An infinite octahedral (1T) layer of SiTe₂, with a cell of 7.3 bohr and model ions

The sheet has two axes of 7.3 bohr at 120°, and each cell holds Si at (0, 0, 0) and Te at ±(1/3, 2/3, 2.75), given as two fractions of those axes and a height z in bohr. The atoms are clamped model ions, with Z = 4, r_c = 1 for Si, and Z = 6, r_c = 1 for Te. They repel as point charges, and attract an electron by −Z[erf(2r/r_c + 2) + erf(2r/r_c − 2)]/2r. Electrons, N = 16 per cell, move in all of three-dimensional space with kinetic energy p²/2 and repulsion 1/r (atomic units). Bound the ground-state energy per cell, e, in the limit of large periodic supercells. Then do the same for a second geometry (sheet of corner-sharing squares), with N = 16. That sheet has two perpendicular axes of 9.4 bohr, and each cell holds Si at (0, 0, 0) and Te at (1/2, 0, 0), (0, 1/2, 0), given as two fractions of those axes and a height z in bohr.

Bounds are rounded outwards (lower ones down, upper ones up). Gaps, percentages and bounds on energy differences come from the printed numbers.

From below. Replace the repulsion by erf(r/s)/r with s = 1.7, which is smaller and has a positive Fourier transform. Its energy then lies above its tangent at any reference charge (Onsager). Neutralize each ion by Gaussian clouds ∝ exp(−r²/w²), with the charges Si 4 (w = 2.2); Te 6 (w = 2). The electrons become independent, and a cloud of charge q adds q erf(r/√(w² + s²))/r to its ion's potential, which makes it short-ranged:

r | 0.5 | 1 | 2 | 3 | 5
Si | 0.98 | −0.44 | −0.61 | −0.17 | −0.0088
Te | 1.6 | −0.54 | −0.84 | −0.21 | −0.0085

The constants per cell are −N/(s√π) = −5.310 for the electrons' self-energy, −14.856 for the clouds', and 1.205 from the leftover repulsions Σqq′ erfc(d/√(w² + w′² + s²))/d between sites at distance d. They come from these pairs, at unrounded d:

pair | d | number per cell | energy
Si–Te | 5.032 | 6 | 1.079
Te–Te | 6.929 | 3 | 0.046
Si–Si | 7.300 | 3 | 0.024
Te–Te | 7.300 | 6 | 0.052
Si–Te | 8.867 | 6 | 0.004
others | – | – | 0.0002

Neumann walls can only lower the levels, so cut space at a centred slab of thickness 16. Outside it the potential exceeds −0.0055, so nothing there lies below the Fermi level, −0.155. Each screened ion's potential is negative from the walls on, so adding its mirror images lowers the potential inside and makes it periodic. Those bands are certified with 1441 cosine and plane waves, where a Schur complement for the others costs 0.0089, and on 100 k-points, where concavity in k costs 0.026. With both allowances they sum to at least −5.246, and the occupied ones, with all but the farthest waves' part of that complement, are:

band | near k = 0 | sampled range | electrons | energy
1 | −0.629 | −0.629 to −0.538 | 2 | −1.157
2 | −0.538 | −0.538 to −0.520 | 2 | −1.052
3 | −0.323 | −0.446 to −0.323 | 2 | −0.790
4 | −0.186 | −0.317 to −0.186 | 2 | −0.581
5 | −0.186 | −0.291 to −0.186 | 2 | −0.518
6 | −0.174 | −0.269 to −0.174 | 2 | −0.445
7 | −0.174 | −0.192 to −0.166 | 2 | −0.353
8 | −0.170 | −0.170 to −0.155 | 2 | −0.322
The energies total −5.218. Concavity, the farthest waves and rounding take off another 0.028.

From above. Take Bloch orbitals that vanish on the walls (1356 waves, periodic parts frozen around each of 25 k-points). Confining the electric field to the slab can only raise its energy (Thomson), which bounds the electrostatics by an Ewald sum over mirror images, whose cores only repel. The freezing damps exchange at separation r by no more than a factor 1 − (r/17)², and what lies beyond is negative and dropped.

trial state | kinetic | ions and Hartree ≤ | exchange ≤ | e ≤ | time
unpolarized | 6.403 | −22.168 | −4.186 | −19.95 | 13 s

The lower bound depends on the clouds as follows, each with its own s. The sums list the three constants in the order above, and gaps are relative to the trial state's exchange energy.

clouds | s | constants + bands | e ≥ | gap to −19.95, over 4.186 | time
points (w = 0) | 2.5 | −3.611 − 19.859 + 0.129 − 3.628 | −26.97 | 168% | 6 s
Si 4 (w = 2.2); Te 6 (w = 2) | 1.7 | −5.310 − 14.856 + 1.205 − 5.246 | −24.21 | 102% | 6 s

At fixed clouds, s trades two losses, measured here in the best trial state: the dropped repulsion erfc(r/s)/r, mirror images included, and the energy of the density's fluctuations about its mean.

s | dropped repulsion | fluctuations | constants + bands | e ≥
0.77 | 0.366 | 7.85 | −11.723 − 16.674 + 0.621 − 1.254 | −29.03
1.2 | 0.914 | 4.00 | −7.523 − 15.928 + 0.816 − 2.434 | −25.07
1.7 | 1.89 | 2.20 | −5.310 − 14.856 + 1.205 − 5.246 | −24.21
2.1 | 2.93 | 1.50 | −4.299 − 13.936 + 1.680 − 8.092 | −24.65
2.5 | 4.20 | 1.08 | −3.611 − 13.023 + 2.334 − 11.345 | −25.65

The walls can also be moved in. The spreads are the electrons' uncertified rms z.

slab | potential outside ≥ | e ≥ (Neumann) | spread | e ≤ (Dirichlet) | spread
12 | −0.16 | −24.40 | 2.83 | −19.70 | 2.69
14 | −0.032 | −24.24 | 2.77 | −19.91 | 2.78
16 | −0.0055 | −24.21 | 2.74 | −19.95 | 2.81

So −24.21 ≤ e ≤ −19.95, a gap of 0.266 per electron. Per cell it is 102% of the trial exchange energy and 21% of the upper bound's size. Narrowing the slab to 12 costs 0.19 below and 0.25 above. At s = 1.7 the two losses make up 44.4% and 51.6% of the gap, and the band sum's allowances 0.8%, which leaves 3.2% for the rest.

The second sheet. With s = 1.7 and the clouds Si 4 (w = 2.2); Te 6 (w = 2), the pair terms include 1.068 from 4 Si–Te at 4.700 and 0.095 from 4 Te–Te at 6.647. In a slab of 11, the floor outside is −0.011 and the bands fill to −0.128:

band | parity | near k = 0 | sampled range | electrons | energy
1 | even in z | −0.601 | −0.601 to −0.540 | 2 | −1.155
2 | even in z | −0.498 | −0.542 to −0.498 | 2 | −1.052
3 | even in z | −0.358 | −0.494 to −0.358 | 2 | −0.826
4 | even in z | −0.338 | −0.338 to −0.240 | 2 | −0.590
5 | even in z | −0.267 | −0.267 to −0.190 | 2 | −0.438
6 | odd in z | −0.224 | −0.224 to −0.170 | 2 | −0.402
7 | even in z | −0.145 | −0.177 to −0.076 | 1.47 | −0.234
8 | odd in z | −0.138 | −0.174 to −0.138 | 2 | −0.319
9 | even in z | −0.134 | −0.135 to −0.042 | 0.53 | −0.071
The energies total −5.087. Concavity, the farthest waves and rounding take off another 0.039.

trial state | kinetic | ions and Hartree ≤ | exchange ≤ | e ≤ | time
unpolarized | 6.441 | −22.160 | −4.187 | −19.90 | 18 s

clouds | s | constants + bands | e ≥ | gap to −19.90, over 4.187 | time
points (w = 0) | 2.6 | −3.472 − 19.096 + 0.222 − 4.552 | −26.90 | 167% | 3 s
Si 4 (w = 2.2); Te 6 (w = 2) | 1.7 | −5.310 − 14.856 + 1.165 − 5.126 | −24.13 | 101% | 3 s

s | dropped repulsion | fluctuations | constants + bands | e ≥
0.77 | 0.366 | 7.85 | −11.723 − 16.674 + 0.651 − 1.289 | −29.04
1.2 | 0.907 | 4.00 | −7.523 − 15.928 + 0.828 − 2.447 | −25.07
1.7 | 1.85 | 2.20 | −5.310 − 14.856 + 1.165 − 5.126 | −24.13
2.1 | 2.82 | 1.49 | −4.299 − 13.936 + 1.556 − 7.817 | −24.50
2.5 | 3.95 | 1.07 | −3.611 − 13.023 + 2.067 − 10.808 | −25.38

slab | potential outside ≥ | e ≥ (Neumann) | spread | e ≤ (Dirichlet) | spread
7 | −0.29 | −25.08 | some at the floor | −19.45 | 1.28
9 | −0.061 | −24.18 | 1.44 | −19.83 | 1.39
11 | −0.011 | −24.13 | 1.42 | −19.90 | 1.44

So −24.13 ≤ e ≤ −19.90, a gap of 0.264 per electron. Per formula unit, the second energy minus the first lies between −4.18 and 4.31, though the upper bounds alone differ by 0.05.